The saturation field of the spin-1 Heisenberg bond-alternating chain with three-site exchange

Each cell n ∈ ℤ has spins aₙ and bₙ of length 1 (ħ = 1), and

H = H₀ − h Sᶻ_total, with H₀ = Σₙ [aₙ·bₙ + 2 bₙ·aₙ₊₁ − 0.25 ({aₙ·bₙ, bₙ·aₙ₊₁} + {bₙ·aₙ₊₁, aₙ₊₁·bₙ₊₁})],

where braces are an anticommutator. Bracket h_sat, the least h at which the polarized state is a ground state.

Bounds and percentage ranges are rounded outwards (lower ends down, upper ends up). Excesses come from the printed numbers.

The polarized state has ⟨H₀⟩ = 1 + 2 × 1 − 2 × 0.25 × 2 = 2 per cell. A magnon (one spin lowered by a step) of momentum k costs an eigenvalue of h + T, where the Hermitian matrix T has

T_aa = −1.5 − 0.5 cos k, T_bb = −1.5 − 0.5 cos k, T_ab = 0.5 + 1.5 e^(−ik).

With u = cos k, det(h + T) = h² − uh − 3h + 0.25u² − 0.25. This is h(h − 4) at k = 0 and h(h − 2) at k = π. Over all k, the largest root in h occurs at k = 0. Below it a magnon lowers the energy, so h_sat ≥ h₁ = 4, where det(h + T) = 0.25(u − 1)(u − 15).

N magnons that change H₀ by E prove h_sat ≥ −E/N. A site named twice is lowered twice. Each row below limits the span from the first magnon to the last, in sites ordered a₁, b₁, a₂, …, which cramps the larger N.

N | greatest span | states | momentum | mean span | h_sat ≥ | above h₁?
2 | 48 | 98 | 0 | 1.6 | 4.3308 | yes
3 | 24 | 648 | 0 | 3.6 | 4.3987 | yes
4 | 12 | 860 | 0 | 5.3 | 4.4445 | yes
5 | 8 | 756 | 0 | 5.8 | 4.4068 | yes
6 | 6 | 432 | 0 | 5.3 | 4.0275 | yes

A matrix-product state of bond dimension 16 has ⟨H₀⟩ ≤ −3.20086 and ⟨Sᶻ⟩ ≥ 0.86820 per cell, which gives h_sat ≥ (2 + 3.20086)/(2 − 0.86820) ≥ 4.5952.

From above, H is the sum of the translates of

K = a₂·b₂ + b₁·a₂ + b₂·a₃ − (1/4) ({a₂·b₂, b₂·a₃} + {b₁·a₂, a₂·b₂}) − h[(1/2) (aᶻ₂ + aᶻ₃ + bᶻ₁ + bᶻ₂)],

whose polarized state lies below all its states with 1, 2, 3 and 4 magnons beyond h ≈ 4.236, 5.4743, 5.242 and 4.225 respectively (no larger number needs more than the highest of these), so h_sat ≤ 5.475. Longer runs of sites, and added terms that cancel between translates, give these upper bounds:

best cluster tried of each length | equal shares | best terms added | excess over 4.5952 | time
b₁…a₃ | 5.475 | 4.734 | 3.0% | 0.1 s
a₁…a₃ | 5.335 | 4.682 | 1.9% | 0.3 s
b₁…a₄ | 5.028 | 4.651 | 1.2% | 2 s

So 4.5952 ≤ h_sat ≤ 4.651, which exceeds h₁ by 14.8 to 16.3%. The lower bound comes from the matrix-product state, and the upper from the row b₁…a₄, by separate certificates that are not printed.

With coupling g on {aₙ·bₙ, bₙ·aₙ₊₁} + {bₙ·aₙ₊₁, aₙ₊₁·bₙ₊₁}, and 2, 3 and 4 magnons kept within spans of only 32, 16 and 10 sites, which can understate or hide their binding:

g | h₁ | reached at | from 2 to 4 magnons | best upper bound on b₁…a₄
−0.125 | 5 | k = 0 | not needed | 5.0001
−0.375 | 3 | k = 0 | 4.1686 (N = 4) | 4.6203
−0.5 | 2 | k = 0 | 3.9729 (N = 4) | 4.7032
−0.75 | 1/12 | cos k = 17/18 | 3.6770 (N = 4) | 4.9564